7 repelling beads joined by 9 springs

Classical beads a to g move in three dimensions. Each of the springs ab, ad, bc, bd, be, cd, cf, de, fg has the energy r²/2, and each of the 21 pairs of beads adds 1/r², r being their distance. Springs can cross. Enclose the lowest energy E₀.

Bounds are rounded outwards (lower ones down, upper ones up), the best c down, and energies in other dimensions up. Gaps come from the printed bounds.

For any w > 0, 1/r² ≥ m(w) − wr²/2 with m = √(2w), and equality at w = 2/r⁴. Giving each pair a weight w leaves Σ m(w) plus a quadratic form in the positions, with the matrix Ω = L − L(w), where L is the springs' graph Laplacian and L(w) that of the weights. So Ω ⪰ 0 proves E₀ ≥ Σ m(w).

Equal weights. The degrees are 2, 4, 3, 4, 2, 2, 1, and det(λ − L) = λ(λ − 2)²(λ − 5)(λ³ − 9λ² + 21λ − 7). Its lowest nonzero root, 0.3983, must cover the eigenvalue 7w of L(w), so w = 0.0569 and E₀ ≥ 7.08.

Paths. There are 9, 6, 4, 2 pairs at graph distances D = 1, 2, 3, 4. Try w = c/D⁴. By Cauchy–Schwarz a pair's r² is at most D times the sum of r² along a shortest path, so it loads each spring there by c/D³, shared equally among such paths. The loads, divided by c, are
cf: 1 + 3/8 + 4/27 + 2/64 = 1.5544
bc cd: 1 + 2/8 + 2/27 + 1/64 = 1.3397
fg: 1 + 1/8 + 2/27 + 2/64 = 1.2303
ab ad be de: 1 + 1/8 + (1/2)/27 + (1/2)/64 = 1.1513
bd: 1
Loads up to 1 keep Ω ⪰ 0, so c ≈ 0.6433. The unrounded c gives m ≈ 1.1343, 0.2836, 0.1260, 0.0709 and E₀ ≥ 12.55. Testing Ω directly allows c = 0.7287, for 13.36.

Free weights. E is convex in the Gram matrix of the beads, so its minimum in 6 dimensions is easy to find, and its unrounded distances give the best w, here rounded down.
pairs | D | r | w | m
ab ad be de | 1 | 1.265 | 0.781 | 1.249800
bc cd | 1 | 1.323 | 0.651 | 1.141052
bd | 1 | 1.100 | 1.36 | 1.649242
cf | 1 | 1.354 | 0.595 | 1.090871
fg | 1 | 1.250 | 0.82 | 1.280625
ac ce | 2 | 2.064 | 0.11 | 0.469042
ae | 2 | 1.901 | 0.153 | 0.553173
bf df | 2 | 2.616 | 0.0427 | 0.292233
cg | 2 | 2.603 | 0.0435 | 0.294958
af ef | 3 | 3.325 | 0.0163 | 0.180555
bg dg | 3 | 3.847 | 0.00913 | 0.135130
ag eg | 4 | 4.536 | 0.00472 | 0.097160
Ω has the diagonal 0.154, 0.375, 0.84, 0.375, 0.154, 0.467, 0.109, and exact elimination finds only the positive pivots 0.154, 0.06, 0.179, 0.01, 0.002, 0.005. So E₀ ≥ 14.4984. Weights of 14 digits (<0.01 s) give 14.507619, and with the best of 150 descents in 3D,
14.507619 ≤ E₀ ≤ 14.507620.

Relative to the upper bound, the gap is 51% with equal weights, 13% with paths, 7.9% with the best c and under 0.0001% with free weights. The relaxed optimum spans 3 dimensions (numerically), with Σx² = 17.6, 1.81, 0.605 along its principal axes. The best energies found in 1D (18.9122) and in 2D (15.1580) obey the same bound.